How densely can fermions fill a Landau level with some angular momenta forbidden?

Fermions with four flavours occupy one Landau level of the infinite plane, with magnetic length 1, and m is a pair's relative angular momentum. We bound the greatest filling ν, in particles per flux quantum, at which (a) no pair has m = 1 or 4; (b) no pair has m = 1, 3 or 4.

Ceilings on ν are rounded up, and ratios come from the printed numbers.

The guiding centres Rⱼ have a structure factor s = ⟨|Σⱼ exp(ik·Rⱼ)|²⟩/N ≥ 0, averaged over angles and without the mean density's peak. Write x = k² and [f] = ∫s f exp(−x/2) dx. A particle has on average aₘ = 2ν − 2(−1)ᵐ + [Lₘ] ≥ 0 partners of relative angular momentum m, with Laguerre's Lₘ(x). Swapping a pair's flavours gives −(−1)ᵐ, so the SU(4) generators' structure factor, also nonnegative, has moments [Lₘ]′ = 15/2 − (5/4)aₘ for even m and −15/2 + (3/4)aₘ for odd m. A nonnegative function has a nonnegative moment, and adding amplitudes until only ν is left caps ν. Interval arithmetic proves each inequality for all x ≥ 0.

(a) a₁ = a₄ = 0. Laughlin's Π(zᵢ − zⱼ)³, in one flavour, reaches ν = 1/3.
W = 0.55L₀ + 0.225L₁ + 0.175L₂ − 0.045L₃ + 0.095L₄ = 1 − 0.82x + 0.61x²/2 − 0.335x³/6 + 0.095x⁴/24 ≥ 0
Y = 0.44L₀ + 0.22L₁ + 0.14L₂ + 0.06L₃ + 0.02L₄ = 0.88 − 0.76x + 0.44x²/2 − 0.14x³/6 + 0.02x⁴/24 ≥ 0

x | 0.5 | 1 | 2 | 2.9 | 4.9 | 7 | 11.4 | 15
W | 0.660 | 0.433 | 0.197 | 0.105 | 0.018 | 0.558 | 15.42 | 69.28
Y | 0.552 | 0.318 | 0.067 | 0.016 | 0.173 | 0.338 | 0.313 | 2.418

So 0 ≤ [W] + [Y]′ = 3.68 − 2ν, and ν ≤ 1.8400.

(b) a₁ = a₃ = a₄ = 0. Laughlin's Π(zᵢ − zⱼ)⁵, in one flavour, reaches ν = 1/5.
W = 0.44875L₀ + 0.2495L₁ + 0.1675L₂ + 0.08075L₃ + 0.05375L₄ = 1.00025 − 1.04175x + 0.73225x²/2 − 0.29575x³/6 + 0.05375x⁴/24 ≥ 0
Y = 0.359L₀ + 0.19L₁ + 0.134L₂ + 0.067L₃ + 0.027L₄ = 0.777 − 0.767x + 0.497x²/2 − 0.175x³/6 + 0.027x⁴/24 ≥ 0

x | 0.5 | 1 | 2.5 | 4 | 8.5 | 10.5 | 15
W | 0.565 | 0.278 | 0.001 | 0.110 | 0.017 | 0.588 | 14.77
Y | 0.452 | 0.230 | 0.001 | 0.106 | 0.172 | 0.031 | 3.700

So 0 ≤ [W] + [Y]′ = 2.652 − 2.0005ν, and ν ≤ 1.3257.

Optimized ceilings on ν follow, first from the pair constraints up to a given m, and last with one group of them left out.

Constraints | (a) | (b) | Time
m ≤ 4 | 1.7903 | 1.3181 | 0.08 s
m ≤ 5 | 1.7903 | 1.3181 | 0.06 s
m ≤ 7 | 1.7031 | 1.2337 | 0.07 s
m ≤ 11 | 1.6701 | 1.1798 | 0.1 s
m ≤ 15 | 1.6676 | 1.1778 | 0.1 s
m ≤ 19 | 1.6669 | 1.1758 | 0.2 s
m ≤ 18 without aₘ ≥ 0 | 1.7047 | 1.1936 | –

So the greatest filling lies (a) between 1/3 and 1.6669, a ratio of 5.00; (b) between 1/5 and 1.1758, a ratio of 5.88. With pair constraints alone, the relaxations' optima begin with these uncertified amplitudes, where 0 means under 0.0005:

m | 0 | 1 | 2 | 3 | 4 | 5 | 6 | 7 | 8 | 9
(a) aₘ | 2.89 | 0 | 5.31 | 8.22 | 0 | 2.50 | 0 | 6.04 | 3.83 | 5.70
(b) aₘ | 3.56 | 0 | 0.93 | 0 | 0 | 8.93 | 4.98 | 5.39 | 0 | 1.21